Is there a gap in a qubit chain with the moves 001 ↔ 010 and 101 ↔ 110?

Each site of an infinite chain has the states |0⟩, |1⟩, and H = Σhᵢ, where hᵢ acts on 3 consecutive sites as P₁ + P₂ + (1/2)P₃, with orthogonal projectors on
P₁: 3|001⟩ − 2|010⟩
P₂: |101⟩ − 2|110⟩
P₃: |100⟩
Bound Δ, the infimum of the positive spectrum over all finite defects and domain walls between zero-energy states.

All bounds are rounded outwards (lower ones down, upper ones up). The percentage width comes from the printed bounds, as does the percentage after “at least”, which is rounded down.

The moves conserve the count N(1). Up to period 3, the repeating patterns on which no term acts are 0 and 1.

Upper bounds. H maps a finite defect in such patterns only to other shapes and positions of it, and any positive level among these is at least Δ (z is the Bloch phase per step, tried at ±1). A search of hundreds of defects for low levels gave these examples:
- …000 1 000… only hops, in steps of 1. On it 26H = 39 − 12z − 12z⁻¹. At z = 1 this is 15/26.
- …111 0 111… only hops, in steps of 1. On it 5H = 5 − 2z − 2z⁻¹. At z = 1 this is 1/5.

On 4 sites, h₁+h₂ splits the strings on which it acts into connected classes:
0001 0010 0100: [[18,−12,0], [−12,26,−12], [0,−12,21]]/26, characteristic polynomial 338x³ − 845x² + 552x − 81, eigenvalues 0.207, 0.752, 1.54
0011 0101 0110: [[45,−30,0], [−30,33,−26], [0,−26,52]]/65, characteristic polynomial x(65x² − 130x + 61), eigenvalues 0, (65 − 2√65)/65, (65 + 2√65)/65
1000: 1/2
1001 1010 1100: [[155,−60,0], [−60,66,−52], [0,−52,169]]/130, characteristic polynomial 260x³ − 780x² + 635x − 83, eigenvalues 0.161, 1.25, 1.59
1011 1101 1110: [[1,−2,0], [−2,5,−2], [0,−2,4]]/5, eigenvalues 0, 3/5, 7/5

On 5 sites, h₁+h₂+h₃ has these lowest classes:
00001 00010 00100 01000: [[18,−12,0,0], [−12,26,−12,0], [0,−12,39,−12], [0,0,−12,21]]/26, characteristic polynomial 676x⁴ − 2704x³ + 3495x² − 1674x + 243, eigenvalues 0.259, 0.598, 1.19, 1.96
00011 00101 00110 01001 01010 01100: [[90,−60,0,0,0,0], [−60,156,−52,−60,0,0], [0,−52,194,0,−60,0], [0,−60,0,195,−60,0], [0,0,−60,−60,106,−52], [0,0,0,0,−52,169]]/130, eigenvalues 0.143, 0.468, 1.14, 1.48, …
10000: 1/2
10001 10010 10100 11000: [[155,−60,0,0], [−60,195,−60,0], [0,−60,131,−52], [0,0,−52,169]]/130, characteristic polynomial (2x − 1)(2x − 3)(3380x² − 10140x + 6677), eigenvalues 1/2, 0.976, 3/2, 2.02
10011 10101 10110 11001 11010 11100: [[155,−60,0,0,0,0], [−60,92,−52,−52,0,0], [0,−52,130,0,−52,0], [0,−52,0,259,−60,0], [0,0,−52,−60,170,−52], [0,0,0,0,−52,169]]/130, eigenvalues 0.130, 0.726, 1.15, 1.48, …
10111 11011 11101 11110: [[1,−2,0,0], [−2,5,−2,0], [0,−2,5,−2], [0,0,−2,4]]/5, characteristic polynomial x(x − 1)(25x² − 50x + 17), eigenvalues 0, (5 − 2√2)/5, 1, (5 + 2√2)/5

A short certificate, checked exactly, is M = 0.15{h₁,h₂} + 0.35{h₂,h₃} + 0.5{h₃,h₄} + 0.25{h₁,h₃} + 0.75{h₂,h₄} + {h₁,h₄} + ΣᵢΣ_P aᵢ(P) g(P) Pᵢ ≥ 0, where h = Σg(P) P:
projector | g | a₁, a₂, a₃, a₄ | g − Σa
P₁ | 1 | 0.05, 0.2, 0.45, 0.2 | 0.1
P₂ | 1 | 0.07, 0.17, 0.3, 0.36 | 0.1
P₃ | 1/2 | 0.05, 0.3, 0.2, −0.15 | 0.1
The anticommutators have total weight 1 at each distance up to 3, as in H², and farther terms commute and have products ≥ 0. So the translates of M add up to at most H² − 0.1H, and Δ ≥ 0.1.

Lower bounds. Let εₘ be the least nonzero level of m consecutive terms with open ends. Terms more than 2 apart commute, so their products are ≥ 0, and ‖h‖ ≤ 1. Squaring the block and adding its translates, as Knabe did, then gives Δ ≥ (mεₘ − 2²)/(m − 2), which no length below makes positive. More flexibly, a semidefinite program makes Σᵢⱼhᵢhⱼ/(m − |i − j|) − γΣhᵢ/m + Y⊗1 − 1⊗Y ≥ 0 on the block, where Y acts on the excited states of m − 1 terms, within each class of strings that they connect. Over all translates Y cancels and only distant products are missing, so H² ≥ γH and Δ ≥ γ.
m | largest matrix | εₘ ≥ | in the class of | unknowns in Y | γ | seconds
3 | 6 | 0.1297 | 10011 | 19 | 0.0767 | 0.03
4 | 10 | 0.1194 | 100111 | 75 | 0.199999 | 0.04
5 | 20 | 0.1156 | 1001111 | – | not run | <0.01
6 | 35 | 0.1142 | 10011111 | – | not run | 0.01
7 | 70 | 0.1137 | 100111111 | – | not run | 0.02
8 | 126 | 0.1135 | 1001111111 | – | not run | 0.05
9 | 252 | 0.1134 | 10011111111 | – | not run | 0.2

What mattered at m = 4. Each version of that inequality is limited by a worst block state (uncertified), whose products at distance 0, 1, … add up to about the best γ, in units of its energy. With Y = 0 it has 16, 50, 27, 7% of its energy on successive terms, whereas Y forces equal shares.
version | % of its energy in the leading parts of h | products by distance | γ
Y = 0 | P₃: 55, P₂: 25, P₁: 20 | 0.728, −0.565, −0.352, 0.001 | none
no products beyond distance 2 | P₂: 100 | 1.000, −0.800, ≈0 | 0.199999
full | P₂: 100 | 1.000, −0.800, ≈0, ≈0 | 0.199999

So 0.199999 ≤ Δ ≤ 1/5, a width of under 0.001% of the upper bound. The level ε₉ ≤ 0.1135, with 46, 35, 13, 4, 1, 1, <1, <1, ≈0% of its energy on successive terms, lies at least 43% below Δ: the ends put it inside the bulk gap.